Closed-form bounds for a ring of 10 sites in the Hubbard model

The 10 sites have one orbital each, and the 10 bonds are 1–2–…–10 and 1–10. The Hamiltonian is H = −t Σ hᵢⱼ + U Σ nᵢ↑nᵢ↓, where hᵢⱼ = Σσ (c†ᵢσ cⱼσ + h.c.) hops along a bond. Here t = 1 and U = 3, so energies are in units of t.

We bracket E₀, the lowest energy of this finite lattice model with 10 electrons, from the bond graph and its spectrum. Working figures are rounded, while bounds come from interval arithmetic.

Bounds are rounded outwards (lower ones down, upper ones up), and working figures to the nearest. Gaps and percentages come from the printed bounds, and a percentage after “at least” is rounded down.

The graph is bipartite, with the five sites 1, 3, 5, 7 and 9 on one sublattice and five on the other, so by Lieb's theorem the ground state has spin 0. Its adjacency matrix A has no zero eigenvalues, and the eigenvalues are ±x, where y = x² solves y⁵ − 10y⁴ + 35y³ − 50y² + 25y − 4 = 0. So x = 2, 1.61803 (twice) and 0.61803 (twice). Dropping the repulsion gives E₀ ≥ −2Σx ≥ −12.945.

At half filling the repulsion equals 1.5Σ(nᵢ − 1)². Shared equally among each site's bonds, it leaves 10 dimers, whose lowest states are singlets at w/2 − √(w²/4 + 4), with w the mean of 3/degree over the two ends.

degrees | bonds | w | energy ≥
2 and 2 | 10 | 3/2 | −1.3861

These add up to −13.8610, worse than dropping the repulsion. Give each site all of its repulsion and half of each hop. Its d neighbours act as one orbital with hopping √d/2, so that star's lowest energy is 0.75 − √(0.5625 + d). With 10 of degree 2, E₀ ≥ −10×0.8508 = −8.5080.

Langer and Mattis's bound splits H − 7.5 by spin, into two copies of Tσ + 0.75Σsᵢ(nᵢσ − ½), where Tσ is one spin's hopping and sᵢ = 2nᵢ,−σ − 1 = ±1 is conserved. With s the diagonal matrix of those signs, each is at least −½tr√(A² + 0.5625 − 0.75(As + sA)). Changing sign on one sublattice reverses only the last term, so by concavity it can be dropped:
E₀ ≥ 7.5 − tr√(A² + 0.5625) ≈ 7.5 − 2(2.1360 + 2×1.7834 + 2×0.9718) = −7.7928, and the certified bound is E₀ ≥ −7.793.

For upper bounds, let the two spins fill the negative levels of −A with opposite staggered potentials ±Δ. At Δ = 0.9, with ω = √(x² + Δ²), each eigenvalue ±x contributes −x²/ω to the hopping energy and Δ/ω to the total staggered moment.

x | eigenvalues | ω | x²/ω | Δ/ω
2.00000 | 2 | 2.1932 | 1.8238 | 0.4104
1.61803 | 4 | 1.8515 | 1.4140 | 0.4861
0.61803 | 4 | 1.0918 | 0.3498 | 0.8243

The hopping energy is −10.7028, and the moment per site is m = 0.60624. Each site's double occupancy is (1 − mᵢ²)/4, and uneven moments only lower the total, so this spin-density wave's repulsion is at most 7.5(1 − m²) ≈ 4.7435, and E₀ ≤ −5.959.

The free determinant Φ can also be mixed with Σ(nᵢ↑ − ½)(nᵢ↓ − ½)Φ. Φ's bond orders pᵢⱼ = (sign A)ᵢⱼ are 0.647 (1–2) up to symmetry. Before rounding, they have Σp⁴ = 1.8000 over all pairs and Σp³ = 2.7111 over bonds. By Wick's theorem the new state has norm² v = (10 + 2×1.8000)/16 = 0.8500, and lies (12.9442 + 2×2.7111)/(4v) = 5.4019 above Φ. This two-state mixture has about −5.4442 + 2.70095 − √(2.70095² + 9v), and gives E₀ ≤ −6.609.

A product of singlets puts the two-electron ground state on 1–10, 2–3, 4–5, 6–7 and 8–9 (1.5 − √6.25 = −1.0000 each). The other five bonds average to zero, so E₀ ≤ −5.000.

With the two-state mixture, −7.793 ≤ E₀ ≤ −6.609, a gap of 18% of that state's binding energy from separate sites. A Lanczos vector over 63,504 determinants reaches −7.046, so at least 36% of that gap is on the upper side. Redoing the closed-form constructions at other U, with Δ retuned (to 0, the free determinant, for U ≤ 2), gives:

U | E₀ ≥ | ≤ spin-density wave | ≤ two-state mixture | ≤ product of singlets | gap to the best of these
0.5 | −11.772 | −11.694 | −11.733 | −8.827 | 0.33%
1 | −10.747 | −10.444 | −10.597 | −7.807 | 1.4%
2 | −9.078 | −7.944 | −8.513 | −6.180 | 6.6%
4 | −6.783 | −4.691 | −4.814 | −4.142 | 41%
8 | −4.321 | −2.460 | 1.903 | −2.360 | 76%
16 | −2.394 | −1.245 | 14.761 | −1.231 | 92%